Zero-range trimers of one atom each of ²³Na, ⁷Li and ⁶Li

One atom each of ²³Na, ⁷Li and ⁶Li are at rest in the continuum, with orbital angular momentum L = 0. Units are such that ħ²/2m = 6/23, 6/7 and 1. The ²³Na–⁷Li, ²³Na–⁶Li and ⁷Li–⁶Li pairs have zero-range s-wave forces, which act only while the third particle's wave number q is below Λ = 1. The scattering length is a₁ = −20, −200, −1000, ∞, 5000, 200 or 40 for the first, with a₂ = 200 and a₃ = −50. Enclose the trimers' energies E = −B.

Bounds and ranges are rounded outwards (lower ends down, upper ends up), with λ and each entry of Schur's maximum rounded up. Percentage excesses come from the printed bounds.

Counting levels. Below the dimer threshold, the number of levels under −B equals the number of eigenvalues above 1 of the Skorniakov–Ter-Martirosian kernel K(q, q′) on 0 < q < Λ (Birman–Schwinger). With k = ħ²/2m, a pair ij and its spectator l have kinetic energy κp² + νq², where κ = kᵢ + kⱼ and ν = kₗ + kᵢkⱼ/κ, and d(q) is the pair's inverse scattering amplitude. Passing a particle k from a pair κ to a pair κ′ contributes w/(π sin φ) times the Legendre function Q₀(z) = artanh(1/z), where sin φ = k/√(κκ′) and w counts the exchanges:
²³Na–⁷Li has κ = 180/161 and ν = 6/5, so d₁(q) = √((161/150)q² + (161/180)B) − 1/a₁;
²³Na–⁶Li has κ = 29/23 and ν ≈ 1.064, so d₂(q) = √(0.8439q² + (23/29)B) − 1/a₂;
⁷Li–⁶Li has κ = 13/7 and ν ≈ 0.7224, so d₃(q) = √(0.3890q² + (7/13)B) − 1/a₃;
w = 1 and sin φ ≈ 0.2197 give K₁₂ ≈ 1.449 Q₀[((29/23)q² + (180/161)q′² + B)/((12/23)qq′)]/√(d₁(q) d₂(q′));
w = 1 and sin φ ≈ 0.5948 give K₁₃ ≈ 0.5351 Q₀[((13/7)q² + (180/161)q′² + B)/((12/7)qq′)]/√(d₁(q) d₃(q′));
w = 1 and sin φ ≈ 0.6535 give K₂₃ ≈ 0.4871 Q₀[((13/7)q² + (29/23)q′² + B)/(2qq′)]/√(d₂(q) d₃(q′)).
K is symmetric, and its other blocks vanish. These decimals are rounded, and everything is calculated from the unrounded κ, ν and sin φ.

Scale invariance. At B = 1/a = 0 and without the cut-off, each block multiplies q^(is − 1/2) by 2w sinh(φs)/[s sin 2φ cosh(πs/2)], with q measured in units of √κ. At s = 0 these form the matrix [0, 1.0335, 1.3323; 1.0335, 0, 1.4398; 1.3323, 1.4398, 0], whose top eigenvalue is at most λ = 2.545. It falls to 1 at s₀ ∈ [1.05473, 1.05474], so when every a is infinite there is an Efimov tower, with energy ratios tending to exp(2π/s₀) ≈ 386.5. Since Q₀ is positive and falls as B grows, Schur's test rules out levels below −B if d(q) ≥ λq√(ν/κ) for all q < Λ. Take a₁ = ∞, where the threshold is at B ≈ 3.152×10⁻⁵. The worst q is Λ, so B ≤ max of κ(λΛ√(ν/κ) + 1/a)² − νΛ², that is of 6.58, 5.86 and 3.84.

Sharper tests. A trace of K² or K⁴ below 1 also excludes levels. For two-sided bounds, K is interpolated at n Gauss points on each of about 6 panels (more at shallower depths). Analyticity bounds the error in the Hilbert–Schmidt norm by a δ ∝ 3⁻ⁿ, and no eigenvalue moves by more. For the lowest level:
test | B ≥ | B ≤ | its excess over the best lower bound | time
Schur's test | – | 6.58 | 13738% | <0.01 s
tr K² < 1 | – | 0.104 | 119% | 0.1 s
tr K⁴ < 1 | – | 0.0548 | 15% | 0.1 s
n = 7, δ ≈ 0.068 | 0.022 | 0.069 | 45% | 0.2 s
n = 10, δ ≈ 0.0025 | 0.0469 | 0.0483 | 1.6% | 0.2 s
n = 14, δ ≈ 3.1×10⁻⁵ | 0.047543 | 0.047561 | 0.019% | 0.2 s
n = 19, δ ≈ 1.3×10⁻⁷ | 0.04755192 | 0.04755209 | 0.00036% | 0.3 s
At that level K's largest eigenvalues in size are about 1.000, −0.588, −0.413, 0.195 and −0.121; all but the 1 are slack in the traces. The leading eigenvector is 30% ²³Na–⁷Li, 33% ²³Na–⁶Li and 37% ⁷Li–⁶Li. As the depth below threshold shrinks, the three highest eigenvalues rise (uncertified; the trace runs over all, unrounded):
depth | first | second | third | tr K²
5 | 0.0446 | 0.00020 | 1.3×10⁻⁶ | 0.003024
0.5 | 0.3848 | 0.0227 | 0.00164 | 0.2253
0.05 | 0.9877 | 0.1893 | 0.0375 | 1.536
0.005 | 1.437 | 0.4776 | 0.1506 | 3.512
0.0005 | 1.693 | 0.7572 | 0.3106 | 5.375
5×10⁻⁶ | 1.876 | 1.076 | 0.5535 | 7.720
5×10⁻⁸ | 1.901 | 1.134 | 0.5990 | 8.223

The spectrum, with n = 19 (14 for the last column) and up to five levels. Depths are measured from the threshold.
a₁ | threshold B | depths of the levels | any other is shallower than
−20 | 3.152×10⁻⁵ | [0.04124, 0.04125] | 3×10⁻⁹
−200 | 3.152×10⁻⁵ | [0.04683, 0.04685]; [1.035×10⁻⁵, 1.036×10⁻⁵] | 3×10⁻⁹
−1000 | 3.152×10⁻⁵ | [0.04738, 0.04739]; [2.328×10⁻⁵, 2.329×10⁻⁵] | 3×10⁻⁹
∞ | 3.152×10⁻⁵ | [0.04752, 0.04753]; [2.782×10⁻⁵, 2.783×10⁻⁵] | 3×10⁻⁹
5000 | 3.152×10⁻⁵ | [0.04754, 0.04755]; [2.880×10⁻⁵, 2.882×10⁻⁵] | 3×10⁻⁹
200 | 3.152×10⁻⁵ | [0.04821, 0.04822]; [6.171×10⁻⁵, 6.172×10⁻⁵] | 3×10⁻⁹
40 | 0.0006988 | [0.05045, 0.05046] | 7×10⁻⁸